Stretching zero-point energy of 1-penten-4-yne

Consider the 6 bonds to hydrogen of 1-penten-4-yne (SMILES C#CCC=C), with the dihedral C–C–C–C near 125°, leaving out all other motion: 1 is C–H (1.093 Å, a = 1.92 Å⁻¹); 2 is C–H (1.095 Å, a = 1.92 Å⁻¹); 3 is C–H (1.096 Å, a = 1.92 Å⁻¹); 4 is C–H (1.104 Å, a = 1.96 Å⁻¹); 5 is C–H (1.107 Å, a = 1.97 Å⁻¹); 6 is C–H (1.074 Å, a = 1.87 Å⁻¹). With Δrᵢ a bond's extension and aᵢ its Morse parameter, let xᵢ = aᵢΔrᵢ ∈ ℝ, pᵢ = −i∂/∂xᵢ and yᵢ = 1 − exp(−xᵢ). Wilson's kinetic matrix and B3LYP/def2-SVP force constants, rounded and without couplings under 0.4%, give symmetric matrices g and f. In cm⁻¹, H = p·gp + y·fy, with

p·gp = 66.8(p₁² + p₂² + p₃²) + 69.7p₄² + 70.4p₅² + 63.4p₆² − 4.7p₁p₂ − 3p₄p₅,
y·fy = 38300y₁² + 37800y₂² + 37400y₃² + 33800y₄² + 32700y₅² + 46300y₆² + 530y₄y₅.

Bound its lowest eigenvalue E. All claims are about this model, not about experiment.

Bounds, including any figure marked "at least", are rounded outwards (lower ones down, upper ones up); within lower bounds, ε and d·η/2 are rounded up, and the bonds' energies down. The percentages below come from the printed numbers.

Uncoupled, each bond would be a Morse oscillator with energy √(gᵢᵢfᵢᵢ) − gᵢᵢ/4, in all 1582.8124 + 1572.3374 + 1563.9075 + 1517.4561 + 1499.6607 + 1697.4567 = 9433.6308. Since |2gᵢⱼpᵢpⱼ| ≤ ε(gᵢᵢpᵢ² + gⱼⱼpⱼ²) for ε = |gᵢⱼ|/√(gᵢᵢgⱼⱼ), and likewise for f, paying for the cross terms leaves the shares (0.964, 0.964, 1, 0.978, 0.978, 1) of the gᵢᵢ and (1, 1, 1, 0.992, 0.992, 1) of the fᵢᵢ. So E ≥ 1554.35 + 1544.07 + 1563.9 + 1494.77 + 1477.25 + 1697.45 = 9331.79, and with one quantum in bond 5 the next level is at least 12183.01.

Completing a square with any vector field F(x) gives p·gp ≥ div F − F·g⁻¹F. Take F = N(y − η) for a matrix N with diagonal d, so that div F = Σdᵢ(1 − yᵢ), and put η = f⁻¹d/2. What remains is a quadratic form, and

E ≥ tr N − d·η/2 whenever f − Nᵀg⁻¹N ⪰ 0.

For N = diag(1571.2, 1560.7, 1580.6, 1524.4, 1506.8, 1713.3) that matrix has the pivots 1300, 3.00, 0.354, 445, 4.19, 0.365, and E ≥ 9457 − 99.05. The choice N = √(gf) makes the matrix vanish. Its trace is half the sum of the harmonic frequencies 3024.8, 3078.9, 3131.0, 3161.2, 3245.1, 3426.6, which before their rounding is at least 9533.7829. It has d = (1599.27, 1588.79, 1580.61, 1534.72, 1517.10, 1713.31) and η = (0.0209, 0.0210, 0.0211, 0.0225, 0.0230, 0.0185), whose unrounded values give d·η/2 ≤ 100.6802.

From above, take the product of exp(−bᵢ(1 − mᵢ)xᵢ + bᵢyᵢ), with b = (23.94, 23.79, 23.66, 22.02, 21.55, 27.02) and means ⟨y⟩ = m = (0.0209, 0.021, 0.0211, 0.0225, 0.023, 0.0185). Its energy is 4666.286 (kinetic) + 4667.042 (variances) + 100.580 (m·fm). Ritz's method multiplies it by polynomials in y. Each distance below is to the best opposite bound, 9433.108789 or 9433.108790, relative to the anharmonic correction 100.6802.

method | bound | distance | time
N diagonal | ≥ 9357.95 | 75% | 30 ms
N on bonds that meet (10 entries) | ≥ 9433.1027 | 0.0060% | 30 ms
N full (36 entries) | ≥ 9433.1027 | 0.0060% | 4 ms
degree 0 (1 function) | ≤ 9433.91 | 0.80% | 40 ms
degree 2 (28 functions) | ≤ 9433.121 | 0.012% | 40 ms
degree 4 (210 functions) | ≤ 9433.108801 | 1.2×10⁻⁵% | 50 ms
degree 6 (924 functions) | ≤ 9433.108790 | 9.9×10⁻⁷% | 70 ms

Temple's inequality, with the variance 0.0008353 at degree 6 and the next level's bound 12183.01, gives E ≥ 9433.108789. That beats the full N. So 9433.108789 ≤ E ≤ 9433.108790 for 1-penten-4-yne, and the uncoupled value is too high by at least 0.52.

Forcing some entries of N to zero, and maximizing its trace again, shows what the 5 kinds of pair with the largest |NᵢⱼNⱼᵢ| are worth; the loss is the fall in the lower bound. Couplings are relative to the geometric mean of the diagonal, and the correlation of the y's is the Ritz state's.

pairs | bonds | in g | in f | correlation | loss
(1,2) | C–H, C–H | −0.035 | 0 | −0.017 | 55
(4,5) | C–H, C–H | −0.021 | 0.008 | −0.015 | 20
(1,3) | C–H, C–H | 0 | 0 | 0.000 | <0.3
(1,4) | C–H, C–H | 0 | 0 | 0.000 | <0.3
(1,5) | C–H, C–H | 0 | 0 | 0.000 | <0.3

For other masses, recalculate the full N, and the Ritz value at degree 6 with b and m adapted to the new g. A deuteron on bond 1 makes g₁₁ = 35.99 and 9015.0737 ≤ E ≤ 9015.0810. A deuteron on bond 2 makes g₂₂ = 35.99 and 9017.8607 ≤ E ≤ 9017.8679. A deuteron on bond 3 makes g₃₃ = 35.99 and 9020.3814 ≤ E ≤ 9020.3875. A deuteron on bond 4 makes g₄₄ = 37.6 and 9033.3909 ≤ E ≤ 9033.3974. A deuteron on bond 5 makes g₅₅ = 37.97 and 9038.0409 ≤ E ≤ 9038.0474. A deuteron on bond 6 makes g₆₆ = 34.18 and 8985.0891 ≤ E ≤ 8985.0952. In this model deuterium therefore prefers bond 6 (C–H), by at least 29 cm⁻¹.

Gaps and ratios use the printed bounds unless stated. Intermediate decimals and uncertified values are each rounded from full precision. The final lower bound is from Temple's inequality.